Barta's rule for spinless fermions on the complete bipartite graph of 3 + 4 sites

The bonds ⟨ij⟩ are 1–4, 1–5, 1–6, 1–7, 2–4, 2–5, 2–6, 2–7, 3–4, 3–5, 3–6, 3–7. N fermions have H = Σ [V nᵢnⱼ − t(cᵢ†cⱼ + cⱼ†cᵢ)]. Does Barta's rule, that E₀ ≥ min Hψ/ψ for positive ψ, apply to the lowest level E₀ of the sector named? Enclose that level.
  (a) N = 3; t = 1; V = 3; even under the site swap (1 2)(4 5)(6 7), odd under the site swap (1 2)(4 6)(5 7) and odd under the site swap (1 2)(4 7)(5 6)
  (b) N = 3; t = 1; V = 4; even under the site swap (1 2)(4 5)(6 7), odd under the site swap (1 2)(4 6)(5 7) and odd under the site swap (1 2)(4 7)(5 6)
  (c) N = 3; t = 1; V = 2; even under the site swap (1 2)(4 5)(6 7), odd under the site swap (1 2)(4 6)(5 7) and odd under the site swap (1 2)(4 7)(5 6)

Bounds are rounded outwards (lower ones down, upper ones up). Percentages come from the rounded numbers as printed.

(a) Label each site by its occupation, and order the creation operators by site. A symmetry relabels them, and reordering gives a sign. The amplitudes (with their weights) are ψ₁ on 1011000 (8), ψ₂ on 1001010 (4), ψ₃ on 1001001 (4), ψ₄ on 0011010 (2), ψ₅ on 0011001 (2), ψ₆ on 0001110 (4). Configurations unrelated to these vanish in this sector. The weight w counts the configurations that share an amplitude, up to a sign. H is symmetric for the squared norm Σ wψ², and ⟨H⟩ = Σ wψ(Hψ)/Σ wψ². Now
  (Hψ)₁ = 6ψ₁ + ψ₂ + ψ₃ − ψ₄ − ψ₅
  (Hψ)₂ = 2ψ₁ + 6ψ₂ + 2ψ₆
  (Hψ)₃ = 2ψ₁ + 6ψ₃ − 2ψ₆
  (Hψ)₄ = −4ψ₁ + 6ψ₄ + 2ψ₆
  (Hψ)₅ = −4ψ₁ + 6ψ₅ − 2ψ₆
  (Hψ)₆ = 2ψ₂ − 2ψ₃ + ψ₄ − ψ₅
The rule needs every off-diagonal element of H to be negative or zero. Around ψ₂ → ψ₁ → ψ₃ → ψ₆ → ψ₂ the elements are 2, 1, −2, 2. An odd number are positive, and changing the signs of amplitudes keeps the elements' product. So they cannot all be made negative, and the rule does not apply.

For an upper bound, ψ = (0, −3, 3, −3, 3, 11) has Hψ = (0, 4, −4, 4, −4, −18) and ⟨H⟩ = (−48 − 48 − 24 − 24 − 792)/(36 + 36 + 18 + 18 + 484) = −117/74 ≤ −1.5810. Yet (1, 3, 1, 3, 3, 1) goes to (4, 22, 6, 16, 12, 4), from which the rule would give the false E₀ ≥ 4.

Making every off-diagonal element negative can only lower E₀, as replacing ψ by |ψ| shows, and then the rule holds. That matrix maps (1, 2, 2, 2, 2, 6) to (−2, −2, −2, −4, −4, −12), so E₀ ≥ −2. Completing squares keeps the signs:
  ⟨ψ|H + 8/5|ψ⟩ = (8/95)(5ψ₁ + 19ψ₂ + 5ψ₆)² + (8/95)(5ψ₁ + 19ψ₃ − 5ψ₆)² + (4/95)(−10ψ₁ + 19ψ₄ + 5ψ₆)² + (4/95)(−10ψ₁ + 19ψ₅ − 5ψ₆)² + (4576/95)ψ₁² + (8/95)ψ₆² ≥ 0,
so E₀ ≥ −8/5.

Hence −1.6 ≤ E₀ ≤ −1.5810, a gap of 1.2% of the trial energy's depth below the best unsymmetrized configuration (at 0). Numerically (uncertified) E₀ ≈ −1.5826, so the lower bound has 92% of the slack.

(b) Now
  (Hψ)₁ = 8ψ₁ + ψ₂ + ψ₃ − ψ₄ − ψ₅
  (Hψ)₂ = 2ψ₁ + 8ψ₂ + 2ψ₆
  (Hψ)₃ = 2ψ₁ + 8ψ₃ − 2ψ₆
  (Hψ)₄ = −4ψ₁ + 8ψ₄ + 2ψ₆
  (Hψ)₅ = −4ψ₁ + 8ψ₅ − 2ψ₆
  (Hψ)₆ = 2ψ₂ − 2ψ₃ + ψ₄ − ψ₅
Around ψ₂ → ψ₁ → ψ₃ → ψ₆ → ψ₂ the elements are 2, 1, −2, 2, so again the rule does not apply.

For an upper bound, ψ = (0, −2, 2, −2, 2, 9) has Hψ = (0, 2, −2, 2, −2, −12) and ⟨H⟩ = (−16 − 16 − 8 − 8 − 432)/(16 + 16 + 8 + 8 + 324) = −40/31 ≤ −1.2903. Yet (1, 3, 1, 3, 2, 1) goes to (7, 28, 8, 22, 10, 5), from which the rule would give the false E₀ ≥ 5.

With its off-diagonal elements made negative, H maps (2, 3, 3, 4, 4, 12) to (2, −4, −4, 0, 0, −20), so E₀ ≥ −5/3 ≥ −1.6667. Better,
  ⟨ψ|H + 13/10|ψ⟩ = (2/465)(20ψ₁ + 93ψ₂ + 20ψ₆)² + (2/465)(20ψ₁ + 93ψ₃ − 20ψ₆)² + (1/465)(−40ψ₁ + 93ψ₄ + 20ψ₆)² + (1/465)(−40ψ₁ + 93ψ₅ − 20ψ₆)² + (9932/155)ψ₁² + (6/155)ψ₆² ≥ 0,
so E₀ ≥ −13/10.

Hence −1.3 ≤ E₀ ≤ −1.2903, a gap of 0.75% of the trial energy's depth below the best unsymmetrized configuration (at 0). Numerically E₀ ≈ −1.29150, so the lower bound has 88% of the slack.

(c) Now
  (Hψ)₁ = 4ψ₁ + ψ₂ + ψ₃ − ψ₄ − ψ₅
  (Hψ)₂ = 2ψ₁ + 4ψ₂ + 2ψ₆
  (Hψ)₃ = 2ψ₁ + 4ψ₃ − 2ψ₆
  (Hψ)₄ = −4ψ₁ + 4ψ₄ + 2ψ₆
  (Hψ)₅ = −4ψ₁ + 4ψ₅ − 2ψ₆
  (Hψ)₆ = 2ψ₂ − 2ψ₃ + ψ₄ − ψ₅
Around ψ₂ → ψ₁ → ψ₃ → ψ₆ → ψ₂ the elements are 2, 1, −2, 2, so again the rule does not apply.

For an upper bound, ψ = (0, −1, 1, −1, 1, 3) has Hψ = (0, 2, −2, 2, −2, −6) and ⟨H⟩ = (−8 − 8 − 4 − 4 − 72)/(4 + 4 + 2 + 2 + 36) = −2. Yet (1, 3, 1, 1, 3, 1) goes to (4, 16, 4, 2, 6, 2), from which the rule would give the false E₀ ≥ 2.

With its off-diagonal elements made negative, H maps (3, 4, 4, 5, 5, 10) to (−6, −10, −10, −12, −12, −26), so E₀ ≥ −13/5 = −2.6. Better,
  ⟨ψ|H + 2|ψ⟩ = (8/3)(ψ₁ + 3ψ₂ + ψ₆)² + (8/3)(ψ₁ + 3ψ₃ − ψ₆)² + (2/3)(3ψ₄ − 3ψ₅ + 2ψ₆)² + (2/3)(−4ψ₁ + 3ψ₄ + 3ψ₅)² + 32ψ₁² ≥ 0,
so E₀ ≥ −2. The bounds meet, so E₀ = −2.